At which order in the interaction does each density-matrix bound fail? Chloramine (H₂NCl), (6e, 6o)

The model geometry is Cs, with these bond lengths in Å: N–Cl 1.75; each N–H 1.02. Angles: H1–N–H2 105°, H1–N–Cl 104°. H is the Coulomb Hamiltonian of 6 electrons in the 6 active orbitals of a ¹A′ CASSCF/cc-pVDZ solution, with 10 inner orbitals (8 a′, 2 a″) kept full. The orbitals listed are the canonical Hartree–Fock orbitals of this H. This finite model is defined by its integrals in double precision, and its lower bounds say nothing about the continuum.

Orbitals (Cs labels; main atomic weights):
1 (a′): σ(N–H); N 2p 54%, H 1s 27%
2 (a″): σ(N–H); N 2p 61%, H 1s 38%
3 (a′): σ(N–Cl); Cl 3p 48%, N 2p 45%
4 (a′): σ*(N–Cl); N 2p 42%, Cl 3p 41%
5 (a′): σ*(N–H); H 1s 53%, N 2p 19%, non-valence 12%
6 (a″): σ*(N–H); H 1s 58%, N 2p 33%

The determinant Φ with occupations |222000⟩ lies at −515.0711 hartree. E is H's lowest singlet eigenvalue, in millihartree (mEh) from there, and −E will be called the correlation energy. Now let F be Φ's Fock operator and H(λ) = F + λ(H − F), with integrals again in double precision. E(λ) is its lowest singlet eigenvalue minus ⟨Φ|H(λ)|Φ⟩. How do the lower bounds on E(λ)/λ² depend on λ?

Energy bounds are rounded outwards (lower ones down, upper ones up). The gaps and percentages that follow come from the printed numbers.

⟨H⟩ is linear in the one- and two-electron density matrices (the moments), so its minimum under conditions that every state obeys is a lower bound, here certified in interval arithmetic. The minimizing moments are called the optimum. With annihilators a, occupations n = a†a and their total N, ⟨B†B⟩ ≥ 0 for any linear combination B of monomials aa (D), a†a† (Q) or a†a (G). For aaa (T1) or a†aa (T2), the three-electron terms cancel in ⟨B†B + BB†⟩ ≥ 0. The moments are spin-invariant, and obey the sum rules ⟨X(N − 6)⟩ = ⟨XS_z⟩ = 0 for X = 1 or a†a.

The orbital energies are −840, −669, −607, 335, 699, 711 mEh. As λ → 0, E/λ² tends to the MP2 energy. In it, moving electrons i,j → a,b gives −c(x² + y² − xy)/Δ, with the repulsion integrals x = (i,a|j,b) and y = (i,b|j,a), the rise Δ in orbital energies, and c = 1, 2 or 4 orderings of the indices. The largest terms are:
1,2 → 5,6: (1,5|2,6) = −108 and (1,6|2,5) = −45, so −4×(108² + 45² − 108×45)/2919 = −12.1
3,3 → 4,4: (3,4|3,4) = 150, so −150²/1884 = −11.9
2,2 → 6,6: (2,6|2,6) = 147, so −147²/2760 = −7.8
2,3 → 4,6: (2,4|3,6) = 8 and (2,6|3,4) = 69, so −4×(8² + 69² − 8×69)/2322 = −7.4
1,3 → 4,5: (1,4|3,5) = 3 and (1,5|3,4) = −63, so −4×(3² + 63² + 3×63)/2481 = −6.7
1,1 → 5,5: (1,5|1,5) = 134, so −134²/3078 = −5.8
2,3 → 5,6: (2,5|3,6) = −20 and (2,6|3,5) = −47, so −4×(20² + 47² − 20×47)/2686 = −2.5
From unrounded integrals, all terms add up to −66.00 (uncertified).

Bounds on E/λ², from above by the numerically exact full-CI state Ψ, with each gap as a share of that correlation energy. Pauli caps each spin orbital at one electron, and – was not solved.
λ | weight of Φ | upper | D+Pauli | DQ | DG | DQG | DQG+T1 | DQG+T1+T2
1/32 | 0.99997 | −66.310 | −19149 (28778%) | −285 (330%) | −70.05 (5.6%) | −67.920 (2.4%) | −66.547 (0.36%) | –
1/16 | 0.99989 | −66.629 | −9720 (14488%) | −287 (331%) | −70.42 (5.7%) | −68.271 (2.5%) | −66.865 (0.35%) | –
1/8 | 0.9996 | −67.2880 | −5009 (7344%) | −292 (334%) | −71.17 (5.8%) | −69.006 (2.6%) | −67.527 (0.36%) | −67.2886 (0.00089%)
1/4 | 0.9982 | −68.6968 | −2660 (3772%) | −301 (338%) | −72.80 (6.0%) | −70.606 (2.8%) | −68.962 (0.39%) | −68.7004 (0.0052%)
1/2 | 0.9920 | −71.9489 | −1500 (1985%) | −323 (349%) | −76.62 (6.5%) | −74.40 (3.4%) | −72.364 (0.58%) | −71.9734 (0.034%)
1 | 0.958 | −81.0393 | −973 (1101%) | −380 (369%) | −87.63 (8.1%) | −85.24 (5.2%) | −82.268 (1.5%) | −81.2365 (0.24%)
2 | 0.517 | −131.384 | −836 (536%) | −672 (411%) | −144.60 (10%) | −140.06 (6.6%) | −135.33 (3.0%) | −132.816 (1.1%)
−1/2 | 0.9941 | −61.7809 | −2110 (3315%) | −253.3 (310%) | −65.09 (5.4%) | −63.257 (2.4%) | −62.225 (0.72%) | −61.7931 (0.020%)
−1 | 0.979 | −58.6647 | −1217 (1975%) | −231.1 (294%) | −62.01 (5.7%) | −60.389 (2.9%) | −59.575 (1.6%) | −58.7352 (0.12%)
seconds at λ = 1 | – | – | 0.06 | 0.08 | 0.1 | 0.2 | 0.3 | 1.1

If a gap in E goes as λᵖ, then doubling λ multiplies the gap in E/λ² by 2ᵖ⁻².
conditions | λ | p
D+Pauli | 1/32 to 1/16 | 2 + log₂(9653.371/19082.69) = 1.0
DQ | 1/32 to 1/16 | 2 + log₂(220.371/218.69) = 2.0
DG | 1/32 to 1/16 | 2 + log₂(3.791/3.74) = 2.0
DQG | 1/32 to 1/16 | 2 + log₂(1.642/1.610) = 2.0
DQG+T1 | 1/32 to 1/16 | 2 + log₂(0.236/0.237) = 2.0
DQG+T1+T2 | 1/4 to 1/2 | 2 + log₂(0.0245/0.0036) = 4.8
To judge by these couplings: D+Pauli fails already at first order; DQ, DG, DQG and DQG+T1 get the second-order (MP2) term wrong; DQG+T1+T2 has an error that falls much faster than λ².

An eigenvalue is the least value of a condition's mean square over B with coefficients of norm 1. These are uncertified, like the moments below (– if above −10⁻⁵).
λ | 1/8 | 1/4 | 1/2 | 1 | 2 | −1/2 | −1
G at the DQ optimum | −0.014 | −0.057 | −0.23 | −0.81 | −2.0 | −0.14 | −0.38
T1 at the DQG optimum | −0.00004 | −0.00016 | −0.00076 | −0.0037 | −0.034 | −0.00030 | −0.00082
T2 at the DQG optimum | −0.00006 | −0.00023 | −0.0011 | −0.0050 | −0.047 | −0.00059 | −0.0016

At λ = 1/4, the DQ optimum violates G, for example on orbitals 5, 6 [σ*(N–H)]. Take B₁ = a†₅↑a₆↓ and B₂ = a†₆↑a₅↓.
rounded mean of | Ψ | DQ
B₁†B₁ = (1−n₅↑)n₆↓ = n₆↓ − n₅↑n₆↓ | 0.0004 | −0.0003
B₂†B₂ = n₅↓(1−n₆↑) = n₅↓ − n₅↓n₆↑ | 0.0004 | −0.0003
B₁†B₂ = a†₆↓a₅↑a†₆↑a₅↓ = −a†₆↑a†₆↓a₅↓a₅↑ | −0.0001 | −0.0015
The last column's −0.0003 for B₁ is already impossible, and the cross term makes it worse. For B = B₁ + B₂, ⟨B†B⟩ = −0.0003 − 0.0003 − 2×0.0015 = −0.0036, against 0.0006 in Ψ.

At λ = 1/4, the DQG optimum violates T1, for example on orbitals 1 [σ(N–H)], 3 [σ(N–Cl)], 4 [σ*(N–Cl)] and 5 [σ*(N–H)]. Take B₁ = a₅↑a₄↓a₄↑, B₂ = a₅↑a₃↓a₃↑ and B₃ = a₄↑a₃↓a₁↑ (braces are anticommutators).
rounded mean of | Ψ | DQG
{B₁†, B₁} = n₄↑n₄↓n₅↑ + (1−n₄↑)(1−n₄↓)(1−n₅↑) = 1 − n₄↑ − n₄↓ − n₅↑ + n₄↑n₄↓ + n₄↑n₅↑ + n₄↓n₅↑ | 0.998567 | 0.998838
{B₂†, B₂} = n₃↑n₃↓n₅↑ + (1−n₃↑)(1−n₃↓)(1−n₅↑) | 0.000794 | 0.000666
{B₃†, B₃} = n₁↑n₃↓n₄↑ + (1−n₁↑)(1−n₃↓)(1−n₄↑) | 0.000247 | 0.000203
{B₁†, B₂} = [n₅↑ + (1−n₅↑)]a†₄↑a†₄↓a₃↓a₃↑ = a†₄↑a†₄↓a₃↓a₃↑ | −0.021360 | −0.022383
{B₁†, B₃} = [n₄↑ + (1−n₄↑)]a†₄↓a†₅↑a₃↓a₁↑ = a†₄↓a†₅↑a₃↓a₁↑ | −0.006310 | −0.006698
{B₂†, B₃} = [n₃↓ + (1−n₃↓)]a†₃↑a†₅↑a₄↑a₁↑ = a†₃↑a†₅↑a₄↑a₁↑ | 0.000356 | 0.000372
For B = B₁ + 45B₂ − 46B₃, the last column gives ⟨B†B + BB†⟩ = 0.998838 + 2025×0.000666 + 2116×0.000203 − 90×0.022383 + 92×0.006698 − 4140×0.000372 = −0.161298, against 0.313349 in Ψ.

At λ = 2, the DQ optimum violates G, for example on orbitals 1, 2 [σ(N–H)] and 5, 6 [σ*(N–H)]. Take B₁ = a†₅↓a₆↓ and B₂ = a†₁↑a₂↑.
rounded mean of | Ψ | DQ
B₁†B₁ = (1−n₅↓)n₆↓ = n₆↓ − n₅↓n₆↓ | 0.122 | 0.100
B₂†B₂ = (1−n₁↑)n₂↑ = n₂↑ − n₁↑n₂↑ | 0.138 | −0.077
B₁†B₂ = a†₆↓a₅↓a†₁↑a₂↑ = a†₁↑a†₆↓a₅↓a₂↑ | 0.079 | 0.413
The last column's −0.077 for B₂ is already impossible, and the cross term makes it worse. For B = B₁ − B₂, ⟨B†B⟩ = 0.100 − 0.077 − 2×0.413 = −0.803, against 0.102 in Ψ.

At λ = 2, the DQG optimum violates T1, for example on orbitals 1 [σ(N–H)], 3 [σ(N–Cl)] and 4 [σ*(N–Cl)]. Take B₁ = a₄↓a₄↑a₁↑ and B₂ = a₄↓a₄↑a₃↑.
rounded mean of | Ψ | DQG
{B₁†, B₁} = n₁↑n₄↑n₄↓ + (1−n₁↑)(1−n₄↑)(1−n₄↓) = 1 − n₁↑ − n₄↑ − n₄↓ + n₁↑n₄↑ + n₁↑n₄↓ + n₄↑n₄↓ | 0.214 | 0.205
{B₂†, B₂} = n₃↑n₄↑n₄↓ + (1−n₃↑)(1−n₄↑)(1−n₄↓) | 0.039 | 0.016
{B₁†, B₂} = [n₄↑n₄↓ − (1−n₄↑)(1−n₄↓)]a†₁↑a₃↑ = −(1 − n₄↑ − n₄↓)a†₁↑a₃↑ | 0.089 | 0.083
In the last column the cross term's size exceeds the Cauchy–Schwarz limit √(0.205×0.016) = 0.057. For B = B₁ − 2B₂, ⟨B†B + BB†⟩ = 0.205 + 4×0.016 − 4×0.083 = −0.063, against 0.014 in Ψ.

At λ = −1, the DG optimum violates Q, for example on orbitals 1 [σ(N–H)], 3 [σ(N–Cl)] and 4 [σ*(N–Cl)]. Take B₁ = a†₄↑a†₄↓, B₂ = a†₃↑a†₃↓ and B₃ = a†₁↑a†₁↓.
rounded mean of | Ψ | DG
B₁†B₁ = (1−n₄↑)(1−n₄↓) = 1 − n₄↑ − n₄↓ + n₄↑n₄↓ | 0.9868 | 0.9869
B₂†B₂ = (1−n₃↑)(1−n₃↓) = 1 − n₃↑ − n₃↓ + n₃↑n₃↓ | 0.0047 | 0.0047
B₃†B₃ = (1−n₁↑)(1−n₁↓) = 1 − n₁↑ − n₁↓ + n₁↑n₁↓ | 0.0021 | 0.0024
B₁†B₂ = a₄↓a₄↑a†₃↑a†₃↓ = a†₃↑a†₃↓a₄↓a₄↑ | 0.0636 | 0.0683
B₁†B₃ = a₄↓a₄↑a†₁↑a†₁↓ = a†₁↑a†₁↓a₄↓a₄↑ | 0.0165 | 0.0294
B₂†B₃ = a₃↓a₃↑a†₁↑a†₁↓ = a†₁↑a†₁↓a₃↓a₃↑ | 0.0011 | −0.0006
For B = B₁ − 8B₂ − 6B₃, the last column gives ⟨B†B⟩ = 0.9869 + 64×0.0047 + 36×0.0024 − 16×0.0683 − 12×0.0294 − 96×0.0006 = −0.1291, against 0.2532 in Ψ.

The DQ gap is 45 times the DG gap with repulsion (λ = 1), and 52 times it with attraction (λ = −1).